9 repelling beads joined by 12 springs

Classical beads a to i move in three dimensions. Each of the springs ab, ah, bc, bd, bf, cd, ce, ef, ei, fg, fi, gh has the energy r²/2, and each of the 36 pairs of beads adds 1/r², r being their distance. Springs can cross. Enclose the lowest energy E₀.

Bounds are rounded outwards (lower ones down, upper ones up), the best c down, and energies in other dimensions up. Gaps come from the printed bounds.

For any w > 0, 1/r² ≥ m(w) − wr²/2 with m = √(2w), and equality at w = 2/r⁴. Giving each pair a weight w leaves Σ m(w) plus a quadratic form in the positions, with the matrix Ω = L − L(w), where L is the springs' graph Laplacian and L(w) that of the weights. So Ω ⪰ 0 proves E₀ ≥ Σ m(w).

Equal weights. The degrees are 2, 4, 3, 2, 3, 4, 2, 2, 2, and det(λ − L) = λ(λ − 1)(λ − 3)²(λ² − 5λ + 3)(λ³ − 12λ² + 44λ − 47). Its lowest nonzero root, 0.6972, must cover the eigenvalue 9w of L(w), so w = 0.07746 (rounded down) and E₀ ≥ 14.16.

Paths. There are 12, 15, 9 pairs at graph distances D = 1, 2, 3. Try w = c/D⁴. By Cauchy–Schwarz a pair's r² is at most D times the sum of r² along a shortest path, so it loads each spring there by c/D³, shared equally among such paths. The loads, divided by c, are
bf: 1 + 5/8 + (7/2)/27 = 1.7546
ab fg: 1 + 4/8 + 4/27 = 1.6481
ce: 1 + 3/8 + (3/2)/27 = 1.4306
bd fi: 1 + 2/8 + (5/2)/27 = 1.3426
ah bc ef gh: 1 + 2/8 + 2/27 = 1.3241
cd ei: 1 + 1/8 + (1/2)/27 = 1.1435
Loads up to 1 keep Ω ⪰ 0, so c ≈ 0.5699. The unrounded c gives m ≈ 1.0676, 0.2669, 0.1186 and E₀ ≥ 17.88. Testing Ω directly allows c = 0.7181, for 20.07.

Free weights. E is convex in the Gram matrix of the beads, so its minimum in 8 dimensions is easy to find, and its unrounded distances give the best w, here rounded down.
pairs | D | r | w | m
ab fg | 1 | 1.407 | 0.51 | 1.0100
ah gh | 1 | 1.295 | 0.711 | 1.1925
bc ef | 1 | 1.299 | 0.702 | 1.1849
bd fi | 1 | 1.306 | 0.687 | 1.1722
bf | 1 | 1.505 | 0.389 | 0.8820
cd ei | 1 | 1.208 | 0.938 | 1.3697
ce | 1 | 1.324 | 0.651 | 1.1411
ac eg | 2 | 2.702 | 0.0375 | 0.2739
ad gi | 2 | 2.329 | 0.0679 | 0.3685
af bg | 2 | 2.238 | 0.0796 | 0.3990
ag | 2 | 2.014 | 0.121 | 0.4919
be cf | 2 | 1.918 | 0.147 | 0.5422
bh fh | 2 | 2.323 | 0.0686 | 0.3704
bi df | 2 | 2.653 | 0.0403 | 0.2839
ci de | 2 | 2.480 | 0.0528 | 0.3250
ae cg | 3 | 3.157 | 0.0201 | 0.2005
ai dg | 3 | 3.544 | 0.0126 | 0.1587
ch eh | 3 | 3.556 | 0.0125 | 0.1581
dh hi | 3 | 3.497 | 0.0133 | 0.1631
di | 3 | 3.543 | 0.0126 | 0.1587
Ω has the diagonal 0.44, 1.377, 0.439, 0.176, 0.439, 1.377, 0.44, 0.389, 0.176, and exact elimination finds only the positive pivots 0.440, 0.831, 0.357, 0.04, 0.145, 0.108, 0.06, 0.001. So E₀ ≥ 21.018. Weights of 14 digits (<0.01 s) give 21.034024, and with the best of 150 descents in 3D,
21.034024 ≤ E₀ ≤ 21.034025.

Relative to the upper bound, the gap is 33% with equal weights, 15% with paths, 4.6% with the best c and under 0.0001% with free weights. The relaxed optimum spans 2 dimensions (numerically), with Σx² = 13.3, 10.3 along its principal axes. In a ground state the form ½ Σ Ω_ij x_i·x_j of the 14-digit weights can't exceed their gap, 1×10⁻⁶. Past its lowest 3, the eigenvalues of that Ω exceed 0.13, so the squared distances from a plane sum to at most 2×10⁻⁵. In 1D the best found is 34.427.